Proving Temple's hypothesis for ¹Σ⁺, ³Σ⁺ and ³Π in LiHeH₂⁵⁺ (line with spacings R, 2R and R, R = 1.25 bohr)

Two electrons move in the continuum around fixed nuclei: Li, H(1), He and H(2) lie on a line in that order, with spacings R, 2R and R, where R = 1.25. In atomic units Ĥ = h₁ + h₂ + 1/r₁₂, with h = −∇²/2 − 3/r_Li − 1/r_H(1) − 2/r_He − 1/r_H(2). Energies omit the nuclear repulsion, 2/1.25 + 3/1.25 + 2/2.5 + 1/3.75 + 6/3.75 + 3/5 ≈ 7.267. The point group is C∞v, of whose rotations about the z axis only multiples of 45° are used to sort the states. In each of the sectors ¹Σ⁺ (totally symmetric), ³Σ⁺ and ³Π (transforming like x), the levels are E₀ ≤ E₁ ≤ …, with each multiplet counted once. How much repulsion must a bound on E₁ keep for Temple's inequality to bound E₀?

Bounds are rounded outwards (lower ones and ρ down, upper ones up). Gaps and widths come from the printed numbers, and the gaps are rounded up.

For a normalized ψ of K symmetrized correlated Gaussians, λ = ⟨Ĥ⟩ is an upper bound and r = (Ĥ − λ)ψ is the residual. If λ < ρ ≤ E₁, then (Ĥ − E₀)(Ĥ − ρ) ≥ 0, which gives Temple's E₀ ≥ λ − ‖r‖²/(ρ − λ). Even with half its kinetic energy, h is certified to stay above −13. So with T the electrons' kinetic energy and any s > 0, Ĥ + c ≥ (T + s)/2 for c = 26 + s/2. Dividing the product by Ĥ + c discounts the residual's short wavelengths, and gives the weighted bound E₀ ≥ λ − μ(ρ + c)/(ρ − λ) for a certified μ ≥ 2⟨r|(T + s)⁻¹|r⟩. Both norms are rounded up far enough to cover the rounding of λ.

The states of h below −1.09 are counted by the eigenvalues above 1 of its Birman–Schwinger kernel. Expanding that in 2024 Sturmians, with a bound on the rest, shows that eigenvalue number 30 is at most 0.982, so there are only 29: 11×σ + 6×π + 2×δ + φ. Gaussian orbitals |i⟩ approximate those, and 4×σ + π more, marked °, allow for correlation. Bounds on their residuals prove h ≥ Σ eᵢ|i⟩⟨i| − 1.09(1 − P), where P projects on all 35. These are the main ones used below, with their radius about the centre of charge, their mean inverse distance from each kind of centre (which shows where they sit) and their e:

orbital | √⟨r²⟩ | ⟨1/r_Li⟩ | ⟨1/r_H(1)⟩ | ⟨1/r_He⟩ | ⟨1/r_H(2)⟩ | e
1σ | 2.00 | 2.98 | 0.84 | 0.27 | 0.20 | −6.065
2σ | 2.01 | 0.27 | 0.40 | 2.00 | 0.84 | −4.022
3σ | 1.40 | 0.87 | 1.43 | 0.43 | 0.29 | −3.281
1π | 2.17 | 0.78 | 0.69 | 0.31 | 0.22 | −2.504
4σ | 2.7 | 0.35 | 0.46 | 0.75 | 1.04 | −2.377
5σ | 3.0 | 0.76 | 0.49 | 0.29 | 0.25 | −2.196
2π | 2.4 | 0.35 | 0.41 | 0.63 | 0.47 | −2.086
6σ | 2.6 | 0.45 | 0.47 | 0.73 | 0.48 | −1.954
3π | 2.8 | 0.43 | 0.45 | 0.44 | 0.39 | −1.650
4π | 3.7 | 0.39 | 0.39 | 0.25 | 0.20 | −1.417
8σ | 3.3 | 0.37 | 0.44 | 0.41 | 0.48 | −1.407
5π | 4.1 | 0.27 | 0.30 | 0.37 | 0.32 | −1.253
7π° | 2.8 | 1.33 | 0.63 | 0.26 | 0.20 | −0.610
13σ° | 2.9 | 0.81 | 1.07 | 0.52 | 0.61 | −0.556

Without repulsion a configuration has its bare energy, the sum of its e. A state with an electron outside P is only known to lie above −6.065 − 1.09 = −7.155, a ceiling on every bound from these orbitals. Bazley's projection restores part of the repulsion: by Cauchy–Schwarz, 1/r₁₂ is at least the operator that is (Q r₁₂ Q)⁻¹ on a set Q of configurations and 0 elsewhere, so that replacement lowers every level. A bound is set either by an eigenvalue of the matrix inside Q or by something left outside. Q starts from the lowest two configurations. Each later step adds the lowest one outside if that holds the bound down, and otherwise the one that gains most at that step. The first few give a certificate: with their bare energies D on a diagonal and a rounded matrix M ≥ Q r₁₂ Q, completing squares in D + M⁻¹ − x leaves as many negative ones as there are eigenvalues below x. That is done with the exact M⁻¹ and shown rounded, without terms under 0.0005, and rounding M and x can leave it a little below the table's row for the same configurations. The conclusions use each table's last row, and not these short certificates. Each table also shows how far below λ the two bounds on E₀ fall with that ρ, rounded up.

¹Σ⁺ has 15·16/2 (σ⊗σ) + 7·8/2 (π⊗π) + 2·3/2 (δ⊗δ) + 1·2/2 (φ⊗φ) = 152 configurations. With K = 256 (26 s), λ = −10.4139005, ‖r‖² = 0.313, s = 5, c = 28.5 and μ = 8.30×10⁻⁷.

added to Q | its bare energy | ρ set by | ρ | ρ − λ | Temple gap | weighted gap
nothing |  | 1σ 2σ | −10.087 | 0.3269005 | 0.958 | 0.0000468
(1σ)² | −6.065 − 6.065 = −12.130 | 1σ 2σ | −10.087 | 0.3269005 | 0.958 | 0.0000468
1σ 2σ | −6.065 − 4.022 = −10.087 | Q's matrix | −9.825 | 0.5889005 | 0.532 | 0.0000264
1σ 4σ | −6.065 − 2.377 = −8.442 | Q's matrix | −9.823 | 0.5909005 | 0.530 | 0.0000263
1σ 3σ | −6.065 − 3.281 = −9.346 | Q's matrix | −9.822 | 0.5919005 | 0.529 | 0.0000262
2σ 3σ | −4.022 − 3.281 = −7.303 | Q's matrix | −9.820 | 0.5939005 | 0.528 | 0.0000262
2σ 5σ | −4.022 − 2.196 = −6.218 | Q's matrix | −9.820 | 0.5939005 | 0.528 | 0.0000262
all 152 |  | Q's matrix | −9.819 | 0.5949005 | 0.527 | 0.0000261

Dropping the repulsion already gives ρ > λ. For the first three, with x = −9.823:

rows of M | rows of M⁻¹, to four decimals | diagonal of D + M⁻¹ − x
0.737  −0.019  0.007 | 1.3570  0.0066  −0.0017 | −0.9500
−0.019  3.817  −0.417 | 0.0066  0.2650  0.0276 | 0.0010
0.007  −0.417  4.004 | −0.0017  0.0276  0.2526 | 1.6336

The quadratic form is about 1.634(v₃ − 0.001v₁ + 0.017v₂)² − 0.950(v₁ − 0.007v₂)² + 0.0006v₂². Outside Q nothing is below 1σ 3σ at −9.346, so E₁ ≥ −9.823.

³Σ⁺ has 15·14/2 (σ⊗σ) + 7·6/2 (π⊗π) + 2·1/2 (δ⊗δ) = 127 configurations. With K = 256 (22 s), λ = −9.7936972, ‖r‖² = 0.280, s = 5, c = 28.5 and μ = 2.79×10⁻⁶.

added to Q | its bare energy | ρ set by | ρ | ρ − λ | Temple gap | weighted gap
nothing |  | 1σ 3σ | −9.346 | 0.4476972 | 0.626 | 0.0001194
1σ 2σ | −6.065 − 4.022 = −10.087 | 1σ 3σ | −9.346 | 0.4476972 | 0.626 | 0.0001194
1σ 3σ | −6.065 − 3.281 = −9.346 | Q's matrix | −8.749 | 1.0446972 | 0.269 | 0.0000528
1σ 4σ | −6.065 − 2.377 = −8.442 | Q's matrix | −8.739 | 1.0546972 | 0.266 | 0.0000523
1σ 6σ | −6.065 − 1.954 = −8.019 | Q's matrix | −8.733 | 1.0606972 | 0.264 | 0.0000520
1σ 8σ | −6.065 − 1.407 = −7.472 | Q's matrix | −8.728 | 1.0656972 | 0.263 | 0.0000518
1σ 13σ° | −6.065 − 0.556 = −6.621 | Q's matrix | −8.725 | 1.0686972 | 0.263 | 0.0000517
all 127 |  | Q's matrix | −8.699 | 1.0946972 | 0.256 | 0.0000505

Dropping the repulsion already gives ρ > λ. For the first three, with x = −8.74:

rows of M | rows of M⁻¹, to four decimals | diagonal of D + M⁻¹ − x
3.818  −0.286  0.420 | 0.2673  0.0382  −0.0232 | −1.0797
−0.286  1.702  −0.494 | 0.0382  0.6147  0.0715 | 0.0087
0.420  −0.494  4.023 | −0.0232  0.0715  0.2598 | 0.5578

The quadratic form is about −1.080(v₁ − 0.035v₂ + 0.022v₃)² + 0.558(v₃ + 0.127v₂)² + 0.0011v₂². Outside Q nothing is below 1σ 5σ at −8.261, so E₁ ≥ −8.74, against the table's −8.739.

³Π has 15·7 (σ⊗π) + 7·2 (π⊗δ) + 2·1 (δ⊗φ) = 121 configurations. With K = 256 (41 s), λ = −7.96785, ‖r‖² = 0.582, s = 10, c = 31 and μ = 3.83×10⁻⁵. This ψ also reaches ³Φ, which Bazley's bound puts above −7.155.

added to Q | its bare energy | ρ set by | ρ | ρ − λ | Temple gap | weighted gap
nothing |  | 1σ 2π | −8.151 | −0.18315 | no bound | no bound
1σ 1π | −6.065 − 2.504 = −8.569 | Q's matrix | −7.988 | −0.02015 | no bound | no bound
1σ 2π | −6.065 − 2.086 = −8.151 | Q's matrix | −7.820 | 0.14785 | 3.94 | 0.00601
1σ 3π | −6.065 − 1.650 = −7.715 | Q's matrix | −7.813 | 0.15485 | 3.76 | 0.00574
1σ 7π° | −6.065 − 0.610 = −6.675 | Q's matrix | −7.809 | 0.15885 | 3.67 | 0.00560
1σ 5π | −6.065 − 1.253 = −7.318 | Q's matrix | −7.806 | 0.16185 | 3.60 | 0.00549
1σ 4π | −6.065 − 1.417 = −7.482 | Q's matrix | −7.803 | 0.16485 | 3.54 | 0.00539
all 121 |  | Q's matrix | −7.789 | 0.17885 | 3.26 | 0.00498

In this order it takes two configurations to lift ρ above λ. For the first three, with x = −7.814:

rows of M | rows of M⁻¹, to four decimals | diagonal of D + M⁻¹ − x
1.721  −0.463  −0.138 | 0.6097  0.0913  0.0509 | −0.1453
−0.463  3.577  −0.871 | 0.0913  0.3130  0.0888 | −0.0240
−0.138  −0.871  3.213 | 0.0509  0.0888  0.3375 | 0.4365

The quadratic form is about 0.436(v₃ + 0.117v₁ + 0.203v₂)² − 0.151(v₁ − 0.535v₂)² + 0.0013v₂². Outside Q nothing is below 1σ 4π at −7.482, so E₁ ≥ −7.814, against the table's −7.813.

Below, E₀ is enclosed by λ and the smallest gap. Separate Ritz calculations bound E₁ from above. The width of E₀'s enclosure is given relative to the ionization energy (the ion's ground energy, from a separate trial function, less this level's upper bound: −6.055 + 10.413 = 4.358 for ¹Σ⁺, −6.055 + 9.793 = 3.738 for ³Σ⁺, −6.055 + 7.967 = 1.912 for ³Π).

sector | leading configurations of E₀ → E₁ (uncertified) | E₀ | width | E₁ | E₁ − E₀
¹Σ⁺ | (1σ)² (96%) → 1σ 2σ (over 99%) | [−10.4139266, −10.4139005] | 0.00060% | [−9.819, −9.792] | [0.594, 0.622]
³Σ⁺ | 1σ 2σ (over 99%) → 1σ 3σ (95%) | [−9.7937477, −9.7936972] | 0.0014% | [−8.699, −8.675] | [1.094, 1.119]
³Π | 1σ 1π (64%) → 1σ 2π (59%) | [−7.97283, −7.96785] | 0.26% | [−7.789, −7.765] | [0.178, 0.208]

The second Ritz value of ψ's Gaussians, −9.789 in ¹Σ⁺ and −8.666 in ³Σ⁺, is above E₁ and would be a false ρ. The lowest triplet is ³Σ⁺, as the same methods give ³Π ≥ −7.97283, ³Δ ≥ −7.324 and at least −7.155 in every other sector.